Forces and potentials from energy bounds for ¹Σg⁺, ³Σu⁺ and ¹Σu⁺ in two electrons on charges 3/2, 1 and 3/2 (line, R = 1.25 bohr)

Two electrons move in the continuum around fixed point charges: X(1), X(2) and X(3) lie on a line in that order, with spacing R, where R = 1.25. In atomic units Ĥ = h₁ + h₂ + 1/r₁₂, with h = −∇²/2 − (3/2)/r_X(1) − 1/r_X(2) − (3/2)/r_X(3). Energies omit the Coulomb energy among the centres, 2·(3/2)/1.25 + (9/4)/2.5 = 3.3. The point group is D∞h, of whose rotations about the z axis only multiples of 45° are used to sort the states. In each of the sectors ¹Σg⁺ (totally symmetric), ³Σu⁺ (transforming like z) and ¹Σu⁺, the levels are E₀ ≤ E₁ ≤ …, with each multiplet counted once. What does an enclosure of E₀ prove about the exact state?

Bounds are rounded outwards (lower ones and ρ down, upper ones up), and the factor 2λ + 2c − s is rounded up. Relative widths come from the printed numbers.

Certified lower bounds on the levels of h include −2.8731 (1σg), −2.3055 (1σu), −1.3538 (2σg) and −0.8911 (2σu). Their sums bound the levels of Ĥ, as the repulsion is positive. Bazley's projection, 1/r₁₂ ≥ (Q r₁₂ Q)⁻¹ with Q spanned by the pairs of 43 orbitals, restores part of it:

sector | some low configurations without repulsion | Bazley's E₀ ≥ | Bazley's E₁ ≥
¹Σg⁺ | (1σg)² −5.7462, (1σu)² −4.6110, 1σg 2σg −4.2269 | −5.0139 | −3.9711
³Σu⁺ | 1σg 1σu −5.1786, 1σg 2σu −3.7642, 1σu 2σg −3.6593 | −4.6923 | −3.4561
¹Σu⁺ | 1σg 1σu −5.1786, 1σg 2σu −3.7642, 1σu 2σg −3.6593 | −4.3337 | −3.4393

A normalized ψ of K correlated Gaussians has λ = ⟨Ĥ⟩ and r = (Ĥ − λ)ψ. Even with half its kinetic energy, h is certified to stay above −4. So with T the electrons' kinetic energy and any s > 0, Ĥ + c ≥ (T + s)/2 for c = 8 + s/2. Given ρ ≤ E₁ and μ ≥ ⟨r|(Ĥ + c)⁻¹|r⟩, the weighted Temple inequality bounds λ − E₀ by ε = μ(ρ + c)/(ρ − λ). Where Bazley's bound on E₀ is closer, ε is the distance to that. The part χ of ψ orthogonal to the exact state lies above ρ and has ⟨χ|Ĥ − E₀|χ⟩ ≤ ε, so ‖χ‖² ≤ b = ε/(ρ − λ) and ⟨χ|T|χ⟩ ≤ τ = 2ε + (2λ + 2c − s)b. By hydrogen's inequality ⟨χ|1/r|χ⟩ ≤ ‖χ‖‖∇χ‖, its 1/r₁₂ is at most √(bτ), and its Σ1/r over both electrons twice that. For an operator A ≥ 0, √⟨A⟩ obeys the triangle inequality, so the exact mean lies between the two values (√⟨ψ|A|ψ⟩ ± √⟨χ|A|χ⟩)², once the larger is divided by 1 − b. Each step is rounded outwards, with μ covering the rounding of λ, and each ± has one more unit in its last digit for the rounding of the root before it.

¹Σg⁺ has ρ = −3.972, s = 2 and c = 9. Some smaller bases give:

K | λ | μ | ε | b | τ | √(T in ψ) ± √τ | exact T
32 | −4.99257 | 0.000755 | 0.00372 | 0.00365 | 0.0295 | 1.480 ± 0.173 | [1.7, 2.8]
64 | −4.992840 | 6.33×10⁻⁵ | 0.000312 | 0.000306 | 0.00247 | 1.4801 ± 0.0498 | [2.04, 2.35]
128 | −4.9928628 | 3.95×10⁻⁶ | 0.0000195 | 1.92×10⁻⁵ | 0.000155 | 1.4801 ± 0.0126 | [2.153, 2.229]

At K = 256 (51 s), λ = −4.99286405 and μ = 5.66×10⁻⁷. Rounding up, ε = 0.00000279, b = 0.00000279/1.02086405 = 2.74×10⁻⁶, τ = 2·0.00000279 + 6.02·2.74×10⁻⁶ = 2.21×10⁻⁵ and √(bτ) = 7.79×10⁻⁶.

A | mean in ψ | its root ± √(bound in χ) | exact mean | relative width
T | 2.190611 | 1.48007 ± 0.00472 | [2.176, 2.205] | 1.3%
1/r₁₂ | 0.658740 | 0.81163 ± 0.00281 | [0.6541, 0.6634] | 1.4%
Σ1/r_X(1) | 1.878572 | 1.37061 ± 0.00396 | [1.867, 1.890] | 1.2%
Σ1/r_X(2) | 2.206501 | 1.48543 ± 0.00396 | [2.194, 2.219] | 1.1%

³Σu⁺ has ρ = −3.457, s = 2 and c = 9. Some smaller bases give:

K | λ | μ | ε | b | τ | √(T in ψ) ± √τ | exact T
32 | −4.68769 | 0.000358 | 0.00162 | 0.00132 | 0.0120 | 1.665 ± 0.111 | [2.41, 3.16]
64 | −4.687818 | 2.86×10⁻⁵ | 0.000129 | 0.000105 | 0.000955 | 1.6651 ± 0.0311 | [2.66, 2.88]
128 | −4.6878281 | 2.37×10⁻⁶ | 0.0000107 | 8.70×10⁻⁶ | 7.91×10⁻⁵ | 1.66513 ± 0.00891 | [2.743, 2.803]

At K = 256 (60 s), λ = −4.68782881 and μ = 3.74×10⁻⁷. Rounding up, ε = 0.00000169, b = 0.00000169/1.23082881 = 1.38×10⁻⁶, τ = 2·0.00000169 + 6.63·1.38×10⁻⁶ = 1.26×10⁻⁵ and √(bτ) = 4.17×10⁻⁶.

A | mean in ψ | its root ± √(bound in χ) | exact mean | relative width
T | 2.772643 | 1.66513 ± 0.00356 | [2.760, 2.785] | 0.90%
1/r₁₂ | 0.471316 | 0.68652 ± 0.00206 | [0.4684, 0.4742] | 1.2%
Σ1/r_X(1) | 2.018413 | 1.42071 ± 0.00290 | [2.010, 2.027] | 0.84%
Σ1/r_X(2) | 1.876550 | 1.36987 ± 0.00290 | [1.868, 1.885] | 0.91%

¹Σu⁺ has ρ = −3.44, s = 2 and c = 9. Some smaller bases give:

K | λ | μ | ε | b | τ | √(T in ψ) ± √τ | exact T
32 | −4.29268 | 0.000902 | 0.00589 | 0.00691 | 0.0631 | 1.554 ± 0.253 | [1.6, 3.3]
64 | −4.293029 | 8.29×10⁻⁵ | 0.000541 | 0.000635 | 0.00580 | 1.5537 ± 0.0763 | [2.18, 2.66]
128 | −4.2930585 | 6.81×10⁻⁶ | 0.0000444 | 5.21×10⁻⁵ | 0.000476 | 1.5537 ± 0.0220 | [2.34, 2.49]

At K = 256 (54 s), λ = −4.29306067 and μ = 9.23×10⁻⁷. Rounding up, ε = 0.00000602, b = 0.00000602/0.85306067 = 7.06×10⁻⁶, τ = 2·0.00000602 + 7.42·7.06×10⁻⁶ = 6.45×10⁻⁵ and √(bτ) = 2.14×10⁻⁵.

A | mean in ψ | its root ± √(bound in χ) | exact mean | relative width
T | 2.414111 | 1.55374 ± 0.00805 | [2.389, 2.440] | 2.1%
1/r₁₂ | 0.782620 | 0.88466 ± 0.00464 | [0.774, 0.791] | 2.2%
Σ1/r_X(1) | 1.836968 | 1.35535 ± 0.00656 | [1.819, 1.855] | 2.0%
Σ1/r_X(2) | 1.978886 | 1.40673 ± 0.00656 | [1.960, 1.998] | 1.9%

The total energy E is E₀ ∈ [λ − ε, λ] plus the centres' own 3.3. The virial theorem gives the force on a uniform stretch, −R dE/dR = E + ⟨T⟩:

state | E | E + ⟨T⟩ | dE/dR | the frame tends to
¹Σg⁺ | [−1.6929, −1.6928] | [0.4831, 0.5122] | [−0.410, −0.386] | expand
³Σu⁺ | [−1.3879, −1.3878] | [1.3721, 1.3972] | [−1.118, −1.097] | expand
¹Σu⁺ | [−0.9931, −0.9930] | [1.3959, 1.4470] | [−1.158, −1.116] | expand

The exact means are ordered as follows.
T: ¹Σg⁺ < ¹Σu⁺ < ³Σu⁺
1/r₁₂: ³Σu⁺ < ¹Σg⁺ < ¹Σu⁺
Σ1/r_X(1): ¹Σu⁺ < ¹Σg⁺ < ³Σu⁺
Σ1/r_X(2): ³Σu⁺ < ¹Σu⁺ < ¹Σg⁺